How strongly can electrons and light ions of charge 2 bind?

Electrons of charge −1 and principal masses 1, 1 and 5 neutralize ions of charge 2 and mass 2, in three dimensions, with Coulomb forces, in Hartree units. Both are fermions, whose numbers of flavours (spins and valleys, electrons first) are (2, 1), (8, 1), (8, 4), (12, 2) or (12, 4). We bound e, the least energy per ion over all numbers of particles.

The ratios of lower to upper bounds come from the printed numbers, and are rounded up.

Freeze one species, and let the other, with ν flavours and density ρ, move among them. By the Lieb–Thirring inequality its kinetic energy is at least K∫ρ^(5/3), with K = 0.3(6π²/(1.456ν))^(2/3)/m, where the geometric mean mass m is 1.71 for electrons and 2 for ions. Each step is rounded to the safe side.

Baxter's inequality bounds the whole Coulomb energy by −pΣ1/Dᵢ, Dᵢ being a moving particle's distance to the nearest frozen one, and p = 5 for electrons or 8 for ions. Add and subtract μ for each moving particle. Minimizing over ρ, the well (p/r − μ)₊ around each frozen particle costs at most w/√μ, with w = (π²/2)(0.6/K)^(3/2)p³. So e ≥ −2μ − w/√μ for electrons, and −μ − 2w/√μ for ions.

Flavours | (2, 1) | (8, 1) | (8, 4) | (12, 2) | (12, 4)
electrons move: K | 1.307 | 0.5187 | 0.5187 | 0.3958 | 0.3958
w | 191.9 | 767.5 | 767.5 | 1152 | 1152
best μ | 13.2 | 33.3 | 33.3 | 43.6 | 43.6
e ≥ | −79.3 | −200 | −200 | −262 | −262
ions move: K | 1.773 | 1.773 | 0.7040 | 1.117 | 0.7040
w | 497.4 | 497.4 | 1988 | 994.7 | 1988
best μ | 62.8 | 62.8 | 158 | 99.6 | 158
e ≥ | −189 | −189 | −475 | −299 | −475

Thomas–Fermi theory keeps the screening. By Teller's theorem its molecules lie above their separate atoms. For an atom of charge z, any screened potential zχ(br)/r with χ(0) = 1 gives E ≥ −1.6π(0.6/K)^(3/2)z^(5/2)I/√b − z²bJ/2, with I = ∫χ^(5/2)dy/√y and J = ∫χ′²dy. The best b turns that into −cz^(7/3)/K.

χ(y) | I, a Beta function | J | c ≤
(1 − y)³, cut at 1 | B(1/2, 17/2) = 0.6169 | 9/5 | 2.329
(1 − y)⁴, cut at 1 | B(1/2, 11) = 0.5405 | 16/7 | 2.309
(1 + y)^(−1/2) | B(1/2, 3/4) = 2.396 | 1/8 | 2.365
(1 + y)^(−5/2) | B(1/2, 23/4) = 0.7554 | 25/24 | 2.221

By the Lieb–Oxford inequality, exchange and correlation gain at most 1.64∫ρ^(4/3). A share x of the kinetic energy caps that at 1.64²/(4xK) for each moving particle (all for unit charge; moving ions have z = 1/2, and 16 times the energy). So e ≥ −a/(1 − x) − s/x, which at best is −(√a + √s)², with the atoms' a = 11.20/K and s = 1.3448/K for electrons, and 14.11/K and 10.7584/K for ions. Finally, split H = (T₁ + θV) + (T₂ + (1 − θ)V) to use both kinetic energies. Bounds −A and −B go with the coupling's square, so e ≥ −θ²A − (1 − θ)²B, or −AB/(A + B) at best.

Flavours | (2, 1) | (8, 1) | (8, 4) | (12, 2) | (12, 4)
electrons move: a | 8.570 | 21.60 | 21.60 | 28.30 | 28.30
s | 1.029 | 2.593 | 2.593 | 3.398 | 3.398
e ≥ | −15.6 | −39.2 | −39.2 | −51.4 | −51.4
ions move: a | 7.959 | 7.959 | 20.05 | 12.64 | 20.05
s | 6.068 | 6.068 | 15.29 | 9.632 | 15.29
e ≥ | −28.0 | −28.0 | −70.4 | −44.4 | −70.4
electrons' θ, by Teller | 0.64 | 0.42 | 0.64 | 0.46 | 0.58
e ≥, both, by Baxter | −55.9 | −97.2 | −141 | −140 | −169
e ≥, both, by Teller | −10.1 | −16.4 | −25.2 | −23.9 | −29.8

From above, distant atoms with two electrons in one spherical 1s orbital and the direction-averaged reduced mass 30/37 give e ≤ −2.308. Fermi seas at ion density n give tn^(2/3) − un^(1/3), or −u²/(4t) at best.

Flavours | (2, 1) | (8, 1) | (8, 4) | (12, 2) | (12, 4)
t, kinetic | 7.610 | 4.395 | 3.020 | 3.051 | 2.519
u, exchange | 5.483 | 4.831 | 3.454 | 3.923 | 3.314
e ≤, seas | −0.987 | −1.32 | −0.987 | −1.26 | −1.08
best lower/best upper | 4.38 | 7.11 | 11.0 | 10.4 | 13.0

So the matter is stable, and its binding is known to within a factor that runs from 4.38 to 13.0.